Sharing out the kinetic energy in H₈⁷⁺ as a square antiprism

Nuclei 1–4 (charge 1) are at height z = 0.72, 0.84 from the z axis, at azimuths 0°, 90°, 180° and 270°; nuclei 5–8 (charge 1) are at height z = −0.72, 0.84 from the z axis, at azimuths 45°, 135°, 225° and 315°. They are held fixed. An electron in ℝ³, at distances r₁, …, r₈ from them, has H = −½Δ − 1/r₁ − … − 1/r₈ in atomic units. How well do fragments of fewer than 8 nuclei bound its ground energy E from below?

Bounds are rounded outwards (lower ones down, upper ones up), and distances before "or more" down. Gaps, and the percentages of them closed, come from the printed bounds.

The point group D₄d makes all 8 sites equivalent. The distances are
site | to 1 | to 2 | to 3 | to 4 | to 5 | to 6 | to 7 | to 8
1 | 0 | 1.19 | 1.68 | 1.19 | 1.58 | 2.12 | 2.12 | 1.58

If H is an average of Hamiltonians with charges on fewer sites, E is at least the average of their ground energies, since H's ground state is a trial state for each of these fragments. If each fragment's weight is shared among its images under D₄d, it's enough to match the total charge 8 on {1–8}. Single atoms do best with charge 8 each, which gives E ≥ −32. For more sites, a search with linear programs picks weights, and charges in steps of 0.5. Beyond pairs it skips some sets of sites, favouring the most spread out. Pairs are certified in spheroidal coordinates, larger fragments by Birman–Schwinger.

With nearest-neighbour pairs:
−½Δ − 4/r₁ − 4/r₂ (sites 1.19 apart) ≥ −11.83, weight 1
Its images average to H, so E ≥ −11.83.

With all pairs:
−½Δ − 4/r₁ − 4/r₆ (sites 2.12 apart) ≥ −9.92, weight 1
Its images average to H, so E ≥ −9.92.

With triples:
−½Δ − 2.5/r₁ − 2.5/r₃ − 2.5/r₅ (sites 1.68, 1.58, 2.12 apart) ≥ −6.53, weight 2/3
−½Δ − 3/r₁ − 3/r₃ − 3/r₅ ≥ −8.47, weight 1/3
The charges add up: (2/3)(7.5) + (1/3)(9) = 8 on {1–8}. So E ≥ −(2/3)(6.53) − (1/3)(8.47) ≥ −7.18.

With quadruples:
−½Δ − 2/r₁ − 2/r₃ − 2/r₅ − 2/r₇ (sites 1.68, 1.58, 2.12, 2.12, 1.58, 1.68 apart) ≥ −6.14, weight 1
Its images average to H, so E ≥ −6.14.

With quintuples:
−½Δ − 1.5/r₁ − 1/r₂ − 1.5/r₃ − 1.5/r₅ − 2/r₇ (sites 1.18 or more apart) ≥ −5.60, weight 1/2
−½Δ − 1.5/r₁ − 1.5/r₂ − 1.5/r₃ − 2/r₅ − 2/r₇ ≥ −6.56, weight 1/2
The charges add up: (1/2)(7.5) + (1/2)(8.5) = 8 on {1–8}. So E ≥ −(1/2)(5.60) − (1/2)(6.56) ≥ −6.08.

With sextuples:
−½Δ − 1/r₁ − 1/r₂ − 1/r₃ − 1/r₄ − 1.5/r₅ − 1.5/r₇ (sites 1.18 or more apart) ≥ −5.05, weight 1/2
−½Δ − 1.5/r₁ − 1.5/r₂ − 1.5/r₃ − 1.5/r₅ − 1.5/r₇ − 1.5/r₈ (sites 1.18 or more apart) ≥ −6.86, weight 1/2
The charges add up: (1/2)(7) + (1/2)(9) = 8 on {1–8}. So E ≥ −(1/2)(5.05) − (1/2)(6.86) ≥ −5.96.

All 8 nuclei together, with 18 Sturmian shells each, give −5.7891 ≤ E ≤ −5.7879 in 2.4 s. Gaps are measured from −5.7879.
fragments | site sets tried | lower | gap/(−E) | previous gap closed | added time
atoms | 1 | −32 | 453% | – | –
nearest-neighbour pairs | 1 | −11.83 | 104% | 77% | 40 ms
all pairs | 4 | −9.92 | 71% | 32% | 0.1 s
triples | 4 | −7.18 | 24% | 66% | 18 s
quadruples | 4 | −6.14 | 6.1% | 75% | 11 s
quintuples | 4 | −6.08 | 5.0% | 17% | 15 s
sextuples | 4 | −5.96 | 3.0% | 41% | 22 s

By weight, the chosen pairs are 2.12 apart, against 1.64 over all 28 pairs. Searching again without one pair and its equivalents takes −9.92 to −10.50 for {1,6}. The pair bound lets each fragment choose its own state, with these uncertified moments:
state | ⟨−½Δ⟩ | ⟨1/r⟩ at 1–8
{1,6}, charges 4, 4 | 7.84 | 2.22
all 8 | 1.1 | 0.858
On average they pay 7.84 of kinetic energy for 17.8 of attraction, where the real state pays 1.1 for 6.9.

The nuclei repel by at least 17.96, so the −11.83 from nearest-neighbour pairs, unlike the atoms' bound, puts this geometry above −0.5, the energy of hydrogen and 7 distant bare nuclei.